Relaxation rate of a facilitated spin chain

In equilibrium the sites of an infinite chain independently hold 0 or 1, with probabilities 1/3 and 2/3. Site i is redrawn at rate 1 if at least one of the sets {i + 2}, {i − 2, i − 1} and {i − 2, i + 1} holds only 1's, and is frozen otherwise. Bound the generator's gap Δ.

All bounds are rounded outwards (lower ones down, upper ones up). The percentage width comes from the printed bounds.

Minus the generator is H = Σhᵢ, where hᵢ = g(1 − average over site i), and the rate g depends on the context, which is written with a dot for that site. A site with 11 on its right is always mobile, so that string can spread to free any site, and only constants are invariant.

On 2 free sites (in parentheses) between fixed ones, the nonzero blocks of H are
00(00,01)01 (and 9 more with this spectrum): [[2,−2], [−1,1]]/3, eigenvalues 0, 1
00(00,01,10,11)11 (and 6 more with this spectrum): [[4,−2,−2,0], [−1,3,0,−2], [−1,0,3,−2], [0,−1,−1,2]]/3, eigenvalues 0, 1 (×2), 2
10(00,01,10,11)01 (and 1 more with this spectrum): [[2,−2,0,0], [−1,3,0,−2], [0,0,2,−2], [0,−1,−1,2]]/3, characteristic polynomial x(x − 1)(3x² − 6x + 2), eigenvalues 0, (3 − √3)/3, 1, (3 + √3)/3

On 3 free sites, the slowest blocks of H are
10(000,001,010,011,100,101,110,111)10: [[2,0,−2,0,0,0,0,0], [0,4,0,−2,0,−2,0,0], [−1,0,3,0,0,0,−2,0], [0,−1,0,3,0,0,0,−2], [0,0,0,0,4,−2,−2,0], [0,−1,0,0,−1,4,0,−2], [0,0,−1,0,−1,0,4,−2], [0,0,0,−1,0,−1,−1,3]]/3, characteristic polynomial x(x − 1)(81x⁶ − 648x⁵ + 2043x⁴ − 3216x³ + 2622x² − 1020x + 140), eigenvalues 0, 0.286, 0.742, 1, 1.23, …
11(000,001,010,011,100,101,110,111)00: [[2,0,0,0,−2,0,0,0], [0,4,0,−2,0,−2,0,0], [0,0,2,0,0,0,−2,0], [0,−1,0,3,0,0,0,−2], [−1,0,0,0,3,0,−2,0], [0,−1,0,0,0,3,0,−2], [0,0,−1,0,−1,0,4,−2], [0,0,0,−1,0,−1,−1,3]]/3, characteristic polynomial x(x − 1)²(9x² − 21x + 8)(9x³ − 33x² + 32x − 6), eigenvalues 0, 0.245, (7 − √17)/6, 1 (×2), 1.25, …

Upper bounds. A test function Σₓe^(ikx)uₓ gives Δ ≤ f/S, its Dirichlet form over its variance, per site. Below, [w] is 1 where the string w occurs and 0 elsewhere. For u = [000000] at k = 0, f sums probability × rate × |change|² over one direction of each move that contributes: 00000(1→0)01 4/6561 × 1/3 × 4; 00000(1→0)11 8/6561 × 1/3 × 1; 10000(1→0)01 8/6561 × 1/3 × 1; 11(1→0)00000 8/6561 × 1/3 × 1. S is the Fourier sum of the covariances at all distances, and both come from unrounded values. The best few distinct bounds from each length of string, with k the best multiple of π/2 or π/3 for each u:
u | mean | covariance at distance 0, 1, … | k | S | f | Δ ≤
[0] | 1/3 | 2/9 | 0 | 2/9 | 140/729 | 70/81
[01] | 2/9 | 14/81, −4/81 | π | 22/81 | 68/243 | 34/33
[11] | 4/9 | 20/81, 8/81 | 0 | 4/9 | 320/729 | 80/81
[000] | 1/27 | 26/729, 8/729, 2/729 | 0 | 46/729 | 40/729 | 20/23
[010] | 2/27 | 50/729, −4/729, 8/729 | π | 74/729 | 20/243 | 30/37
[0000] | 1/81 | 80/6561, 26/6561, 8/6561, 2/6561 | 0 | 152/6561 | 40/2187 | 15/19
[00000] | 1/243 | 242/59049, 80/59049, 26/59049, 8/59049, … | 0 | 158/19683 | 40/6561 | 60/79
[000000] | 1/729 | 0.00137, 0.000455, 80/531441, 26/531441, … | 0 | 1444/531441 | 40/19683 | 270/361
Optimizing u on 2, 3, 7, 9 sites (2, 4, 64, 256 parameters, 0.4 s) gives Δ ≤ 0.858, 0.609, 0.346, 0.306 at k = 0.

Lower bounds. Let εₘ be the least nonzero level of m consecutive terms with the worst fixed boundary. Terms more than 2 apart commute, so their products are ≥ 0, and ‖h‖ ≤ 1. Squaring the block and adding its translates, as Knabe did, then gives Δ ≥ (mεₘ − 2²)/(m − 2), which no length below makes positive. More flexibly, a semidefinite program makes Σᵢⱼhᵢhⱼ/(m − |i − j|) − γΣhᵢ/m + Y⊗1 − 1⊗Y ≥ 0 on the block, where Y acts on the excited states of m − 1 terms, within each class of strings that they connect. Over all translates Y cancels and only distant products are missing, so H² ≥ γH and Δ ≥ γ.
m | largest matrix | εₘ ≥ | that boundary | unknowns in Y | γ | seconds
3 | 8 | 0.2454 | 11…00 | 64 | fails (≈ −0.16) | 0.05
4 | 16 | 0.1699 | 11…00 | 334 | fails (≈ −0.15) | 0.07
5 | 32 | 0.1374 | 11…00 | 1540 | 0.0588 | 1
6 | 64 | 0.1172 | 11…00 | 6720 | 0.0621 | 52
7 | 128 | 0.1049 | 11…00 | – | not run | 0.1
8 | 256 | 0.0964 | 11…00 | – | not run | 0.5

What mattered at m = 5. Each version of that inequality is limited by a worst block state (uncertified), whose products at distance 0, 1, … add up to about the best γ, in units of its energy. With Y = 0 it has 28, 19, 32, 9, 12% of its energy on successive terms, whereas Y forces equal shares.
version | % of its energy in the leading contexts | products by distance | γ
Y = 0 | 10·10: 35, 00·01: 26, 11·10: 25, 11·00: 7, the rest: 7 | 1.000, −0.272, −0.990, 0.018, 0.016 | none
no products beyond distance 2 | 00·01: 67, 10·01: 33 | 1.000, ≈0, −1.155 | none
full | 11·00: 60, 11·10: 13, 10·10: 8, 01·11: 5, the rest: 14 | 1.0000, −0.4091, −0.5629, 0.0167, 0.0142 | 0.0588

So 0.0621 ≤ Δ ≤ 0.306, a width of 80% of the upper bound.